Temple's inequality by Wick ordering in two dimensions

(a) A particle in two dimensions has H = −∇² + V with V = x⁴/5 + x²y² + 2y⁴ − x²y/4 + 4x² (ħ²/2m = 1). E₀ is its lowest energy. Enclose E₀ from the mean and variance of H in a Gaussian.
(b) As in (a), with V = x⁴/5 + x²y² + 2y⁴ − x²y/4 + 4x² + 4y².

Bounds are rounded outwards (lower ones down, upper ones up), and energy variances are rounded up. Gaps and percentages come from the rounded numbers as printed.

(a) The ground state is unchanged by every reversal of coordinates that keeps V; let E₁ be the next such level. With V₀ = 4x² + 4y²,
  V − V₀ = (1/5)(x² + 5y²/4 − 5/4)² + (27/16)(y² − 1)² + (1/2)(xy − x/4)² + 15x²/32 − 2
V₀'s first such excited state is the one that grows as y times its Gaussian, at 2 + 2 + 4 = 8, so E₁ ≥ 8 − 2 = 6 = ρ. If E₁ ≥ ρ, then (H − E₀)(H − ρ) ≥ 0, so a state of mean energy η < ρ and variance σ² gives Temple's bounds η − σ²/(ρ − η) ≤ E₀ ≤ η.

If a Gaussian φ² gives x the variance α, the Wick powers :x²: = x² − α, :x³: = x³ − 3αx and :x⁴: = x⁴ − 6αx² + 3α² are orthogonal, with ⟨(:xⁿ:)²⟩ = n!αⁿ. Mixed powers are their products. In them, the constant term of Hφ/φ is η and the rest gives σ².

Take φ = e^(−x² − y²), with variances (1/4, 1/4). Then
  Hφ/φ = x⁴/5 + x²y² + 2y⁴ − x²y/4 − 4y² + 4
    = (1/5):x⁴: + :x²y²: + 2:y⁴: − (1/4):x²y: + (11/20):x²: − (3/4):y²: − (1/16):y: + 139/40
  σ² = (1/5)²(3/32) + (1/64) + 2²(3/32) + (1/4)²(1/32) + (11/20)²(1/8) + (3/4)²(1/8) + (1/16)²(1/4) ≤ 0.506
with 74% of that from :y⁴:. So η = 139/40 and E₀ ≥ 139/40 − 0.506/(6 − 139/40) = 66147/20200 > 3.274.

So 3.274 ≤ E₀ ≤ 3.475, a gap of 5.8% of the zero-point energy. Numerically (uncertified) E₀ ≈ 3.4381. On the same scale the lower bound misses it by 4.8%, and the upper by 1.1%.

(b) With V₀ = 4x² + 25y²/4,
  V − V₀ = (1/5)(x² + 5y²/4 − 5/4)² + (27/16)(y² − 13/27)² + (1/2)(xy − x/4)² + 15x²/32 − 19/27
V₀'s first such excited state is the one that grows as y times its Gaussian, at 2 + 5/2 + 5 = 19/2, so E₁ ≥ 19/2 − 19/27 > 87/10 = ρ.

Take φ = e^(−x² − 3y²/2), with variances (1/4, 1/6). Then
  Hφ/φ = x⁴/5 + x²y² + 2y⁴ − x²y/4 − 5y² + 5
    = (1/5):x⁴: + :x²y²: + 2:y⁴: − (1/4):x²y: + (7/15):x²: − (11/4):y²: − (1/16):y: + 353/80
  σ² = (1/5)²(3/32) + (1/144) + 2²(1/54) + (1/4)²(1/48) + (7/15)²(1/8) + (11/4)²(1/18) + (1/16)²(1/6) ≤ 0.535
with 79% of that from :y²:. So η = 353/80 and E₀ ≥ 353/80 − 0.535/(87/10 − 353/80) = 23531/5488 > 4.287.

So 4.287 ≤ E₀ ≤ 4.413, a gap of 2.9% of the zero-point energy. Numerically (uncertified) E₀ ≈ 4.3665. On the same scale the lower bound misses it by 1.8%, and the upper by 1.1%.